The quadrupole moment Θ_zz of HOCa from energy bounds alone

HOCa is linear, in the order H–O–Ca along z. It has O–H = 0.96 Å and O–Ca = 1.97 Å. Ĥ is the Coulomb Hamiltonian of 7 electrons (22 more are frozen) in 8 orbitals: 8σ² 3π⁴ 9σ¹ of Hartree–Fock (ROHF) in cc-pVDZ, and the 4 virtual combinations closest to the ANO-RCC-MB space. Its rounded integrals define a finite-basis problem, not the continuum one. Energies are in mEh, with totals counted from E(ROHF) = −752.253 Eh. The spin-averaged Fock levels are 8σ −583 (78% on O), 3π −423 (98% on O), 9σ −82 (99% on Ca), 4π 83 (98% on Ca), 10σ 166 (93% on Ca) and 11σ 661 (66% on H). Percentages are uncertified weights of orbitals on atoms and, below, of vectors in excitations i → a of the ROHF determinant (only the largest are listed).

ψ is the lowest of 616 ²A₁ states (in C₂v), and A is the quadrupole moment Θ_zz, ½Σq(3z² − r²) over all charges q, about the centre of nuclear charge (in ea₀²). Operators are projected on these states. Enclose ⟨A⟩ in ψ from the concavity of the lowest energy of Ĥ + λA, using a sharp floor under the second level and these trial states, found anew at each λ in fixed orbitals: configuration interaction with at most a given number of unpaired electrons, the seniority. Bounds are rounded outwards. Widths are taken from the printed bounds; other table entries, intermediate steps and diagnostics use unrounded values.

As exceptions, the worked example's bounds on ⟨A⟩, its δ, each λ* and ratios quoted in the text come from the printed numbers. The Ritz bound U is rounded up, and Temple's L down.

Shell by shell, ROHF gives 43.378 (nuclei and frozen electrons) − 2×8.603 (8σ) − 4×5.507 (3π) − 8.198 (9σ) ≈ −4.1. A's spectrum lies between A₋ = −46 and A₊ = 60. With ψ as a trial state, the lowest ²A₁ level of Ĥ + λ(A + 4) obeys E₀(λ) ≤ E₀(0) + λ(⟨A⟩ + 4). So ⟨A⟩ is enclosed by a Ritz bound U ≥ E₀(0) and Temple's L = E − σ²/(β − E) ≤ E₀(±λ), where E and σ are a trial state's mean energy and spread. β is the second level (at λ = 0, 94% 9σ → 10σ) rounded down, and is proved by an untimed Cholesky factorization after lifting the lowest state. λ is in mEh per ea₀².

Seniority 3 (380 functions) has U = −13.1. At λ = 5, L = −25.86 − 52.447²/(201 + 25.86) ≈ −38.0, so ⟨A⟩ ≥ −4 + (−38.0 + 13.1)/5 ≈ −9. At λ = −5, L = −27.24 − 77.298²/(152 + 27.24) ≈ −60.6, so ⟨A⟩ ≤ −4 + (−13.1 + 60.6)/5 ≈ 6.
λ | E | σ | β | L | ⟨A⟩
−20 | −215.0 | 188 | −161 | −871.6 | ≤ 39
−10 | −69.9 | 106 | 56 | −160.0 | ≤ 11
−5 | −27.2 | 77.3 | 152 | −60.6 | ≤ 6
−2 | −15.2 | 65.6 | 167 | −38.9 | ≤ 9
−1 | −13.6 | 62.6 | 171 | −34.9 | ≤ 18
0 | −13.2 | 60.0 | 176 | −32.3 | –
1 | −13.8 | 57.8 | 180 | −31.1 | ≥ −22
2 | −15.5 | 56.0 | 185 | −31.2 | ≥ −14
5 | −25.9 | 52.4 | 201 | −38.0 | ≥ −9
10 | −56.8 | 52.0 | 230 | −66.3 | ≥ −10
20 | −150.2 | 68.6 | 259 | −161.8 | ≥ −12

Summed over excited states, the uncertified curvature −E₀″(0) is χ = 2×9.22²/192 (94% 9σ → 10σ) + 2×2.55²/277 (87% 3π → 4π) + 2×3.06²/483 (95% 8σ → 10σ) + 2×5.62²/918 (66% 8σ → 11σ) + … ≈ 1.16. If the uncertainty δ = U − L(0) = 19.2 and χ stayed constant, ±λ would give a width of 2δ/λ + χλ, which is least, 13, at λ* = √(38.4/1.16) ≈ 5.8. Of the actual 15, rounding aside, about 52% comes from the errors of L, 39% from curvature and the rest from the error of U.

For each trial space, trying round λ in a range set by λ*, the excitation gap and A's spread, and with the width in units of 0.238, the distance from ROHF's −4.055 to the uncertified true −3.817:
trial | dimension | ms each | δ | λ* | best λ tried | lower | upper | width
ROHF | 1 | <0.1 | 140 | 16 | 20, −5 | −22 | 35 | 240
seniority 1 | 140 | 1 | 22 | 6.2 | ±5 | −12 | 5 | 71
seniority 3 | 380 | 6 | 19 | 5.8 | ±5 | −9 | 6 | 63
seniority 5 | 560 | 14 | 0.47 | 0.90 | ±1 | −4.9 | −2.7 | 9.2

From seniority 3 to seniority 5, δ shrinks 40-fold and the width 6.8-fold. Every interval contains the ROHF value, −4.06, so the direction of the correlation shift is not decided. ⟨A⟩ is negative, as seniority 5 is the first to prove. Of the uncertified shift, 0.238, changes of occupation (chiefly 8σ −0.014, 3π −0.009, 4π +0.007, 10σ +0.003 and 11σ +0.015) supply −0.042. The other 0.280 is off-diagonal, A_pq times the density matrix, with its largest terms from 3π–4π (4×1.76×0.0288 ≈ 0.20), 9σ–10σ (2×8.87×0.0105 ≈ 0.19) and 8σ–11σ (2×5.54×(−0.0102) ≈ −0.11).

Varying O–Ca, with new orbitals but λ kept near its best value above, seniority 5 gives:
O–Ca | ROHF value | β − U | δ | λ | lower | upper
1.70 Å | −2.63 | 165 | 0.28 | ±0.5 | −3.4 | −1.6
1.97 Å | −4.06 | 192 | 0.47 | ±1 | −4.9 | −2.7
2.30 Å | −5.29 | 198 | 0.75 | ±1 | −6.2 | −3.3
2.70 Å | −6.92 | 149 | 1.3 | ±1 | −8.1 | −3.4
3.20 Å | −9.64 | 96 | 2.2 | ±1 | −11.0 | −2.7